Ground-state bootstrap of a loop of three Josephson junctions

Superconducting islands 1 and 2 and the ground, 0, are joined by the junctions 1–0, 1–2 and 2–0. A junction of the default area, 1, has capacitance C and Josephson energy 3, in units of e²/2C. A further capacitance C joins each of 1–0 and 2–0. H = 4nᵀc⁻¹n + V, where c is the capacitance matrix in units of C, nⱼ = −i ∂/∂φⱼ counts Cooper pairs, with no cut-off, and
  V = −3 cos φ₁ − 3 cos φ₂ − 3 cos(φ₁ − φ₂).
Bound the ground energy E₀ on both sides.

Bounds, including derived ones, are rounded outwards (lower ones down, upper ones up). Gaps and growth factors come from the printed numbers.

Here c = [3, −1; −1, 3], so the charging energy is 1.5n₁² + n₁n₂ + 1.5n₂². The ground state is invariant under (φ₁, φ₂) → (−φ₁, −φ₂) and (φ₁, φ₂) → (φ₂, φ₁). For an angle θ, write i[H, θ] = 2κm with [θ, m] = i, and V′ = i[m, V]. The stationarity of m sin tθ is the recursion 2κt⟨m cos tθ m⟩ = ⟨V′ sin tθ⟩ − ½κt³⟨cos tθ⟩. For instance, at t = 1:
  θ = φ₁: κ = 1.5, m = (3n₁ + n₂)/3, V′ = 3 sin φ₁ + sin φ₂ + 2 sin(φ₁ − φ₂)
    ⟨m cos θ m⟩ = (6 − 3⟨cos φ₁⟩ + 4⟨cos φ₂⟩ − 6⟨cos 2φ₁⟩ − 2⟨cos(φ₁ + φ₂)⟩ + 2⟨cos(φ₁ − φ₂)⟩ − 4⟨cos(2φ₁ − φ₂)⟩)/12
  θ = φ₁ − φ₂: κ = 2, m = 0.5n₁ − 0.5n₂, V′ = 1.5 sin φ₁ − 1.5 sin φ₂ + 3 sin(φ₁ − φ₂)
    ⟨m cos θ m⟩ = (6 + 3⟨cos φ₁⟩ + 3⟨cos φ₂⟩ − 4⟨cos(φ₁ − φ₂)⟩ − 3⟨cos(2φ₁ − φ₂)⟩ − 3⟨cos(φ₁ − 2φ₂)⟩ − 6⟨cos(2φ₁ − 2φ₂)⟩)/16

For a real periodic F, H is the local energy ε = (H exp F)/exp F plus a positive form in the operators ∂ⱼ − ∂ⱼF. Take
  F = 0.8 cos φ₁ + 0.8 cos φ₂ + 0.6 cos(φ₁ − φ₂)
  ∂₁F = −0.8 sin φ₁ − 0.6 sin(φ₁ − φ₂)
  ∂₂F = −0.8 sin φ₂ + 0.6 sin(φ₁ − φ₂)
  ε = −1.32 − 2.28 cos φ₁ − 2.28 cos φ₂ + 0.48 cos 2φ₁ + 0.32 cos(φ₁ + φ₂) − 2.12 cos(φ₁ − φ₂) + 0.48 cos 2φ₂ + 0.48 cos(2φ₁ − φ₂) + 0.48 cos(φ₁ − 2φ₂) + 0.36 cos(2φ₁ − 2φ₂)
A sum of squares proves ε ≥ −5.72, so E₀ ≥ −5.72. With more harmonics,
  F = 0.89 cos φ₁ + 0.88 cos φ₂ − 0.01 cos 2φ₁ + 0.93 cos(φ₁ − φ₂) − 0.09 cos(2φ₁ − φ₂) − 0.09 cos(φ₁ − 2φ₂)
  ε = −2.084625 − 2.2056 cos φ₁ − 2.2611 cos φ₂ + 0.573675 cos 2φ₁ + 0.38185 cos(φ₁ + φ₂) − 1.13335 cos(φ₁ − φ₂) + 0.62085 cos 2φ₂ − 0.0267 cos 3φ₁ − 0.0088 cos(2φ₁ + φ₂) + 0.3415 cos(2φ₁ − φ₂) − 0.0009 cos(φ₁ + 2φ₂) + 0.3234 cos(φ₁ − 2φ₂) + 0.0003 cos 4φ₁ − 0.21885 cos(3φ₁ − φ₂) + 0.78525 cos(2φ₁ − 2φ₂) − 0.198 cos(φ₁ − 3φ₂) + 0.0045 cos(4φ₁ − φ₂) − 0.2502 cos(3φ₁ − 2φ₂) − 0.2511 cos(2φ₁ − 3φ₂) + 0.022275 cos(4φ₁ − 2φ₂) + 0.02835 cos(3φ₁ − 3φ₂) + 0.022275 cos(2φ₁ − 4φ₂)
Now ε ≥ −5.57, so E₀ ≥ −5.57.

At level L, an operator O combines products of up to L of V's exponentials, and of up to L − 1 with one nⱼ. Every state has ⟨O†O⟩ ≥ 0, and the ground state is stationary and has ⟨O†[H, O]⟩ ≥ 0 too. The least and greatest ⟨H⟩ that they allow bound E₀, by exactly checked semidefinite duals. The gap is from the lower bound to the best trial energy, relative to the zero-point energy, E₀ − min V ≈ 3.63.

L | operators | lower, from ⟨O†O⟩ alone | lower | upper | gap | seconds
1 | 9 | −5.69 | −5.64 | none | 0.075 | 0.1
2 | 33 | −5.386 | −5.3714 | −4.41 | 0.0014 | 0.2
3 | 75 | −5.3694 | −5.36660 | −5.317 | 4.9×10⁻⁵ | 1
4 | 135 | −5.36719 | −5.3664285 | −5.349 | 1.5×10⁻⁶ | 8

Trial states give E₀ ≤ −5.05 (a product state) and E₀ ≤ −5.3664231 (all |nⱼ| ≤ 15). With constraints left out at level 2:

restriction | lower | distance from the best trial energy grows by
no exponential multiplies an nⱼ | −5.429 | ×13
only multiples of one term's angle | −5.3730 | ×1.3
no product of two exponentials | −5.394 | ×5.5
no new operator uses φ₁ or φ₂ | −5.49 | ×25
no new operator uses φ₁ − φ₂ | −5.3756 | ×1.8

The constraints bound other means too. The last two columns are uncertified.

mean of | certified at level 2, with ⟨H⟩ ≤ the trial energy | an optimum of ⟨O†O⟩ ≥ 0 at level 1 | product state
cos φ₁ | [0.7939, 0.7966] | 0.80 | 0.81
cos(φ₁ − φ₂) | [0.7630, 0.7667] | 0.77 | 0.66
n₁² | [0.6529, 0.6626] | 0.54 | 0.60
n₁n₂ | [−0.2764, −0.2692] | −0.22 | 0 within 10⁻⁴

O = −sin φ₁ − sin φ₂ has zero mean, ⟨O[H, O]⟩ ≤ 2.754 and ⟨O²⟩ ≥ 0.834, so E₁ − E₀ ≤ 3.303 (diagonalization gives 3.074). With a flux phase of π/2 on junction 1–2 instead, level 2 and a trial state put E₀ in [−4.4443, −4.4397], higher by at least 0.922. With a flux phase of π on junction 1–2 instead, level 2 and a trial state put E₀ in [−2.3745, −2.3714], higher by at least 2.99. Second-order perturbation theory gives −8.25, which is provably too low. The harmonic approximation min V + ½Σω, with min V ≈ −9 and ω ≈ 3.46, 4.24, gives −5.15, which is provably too high.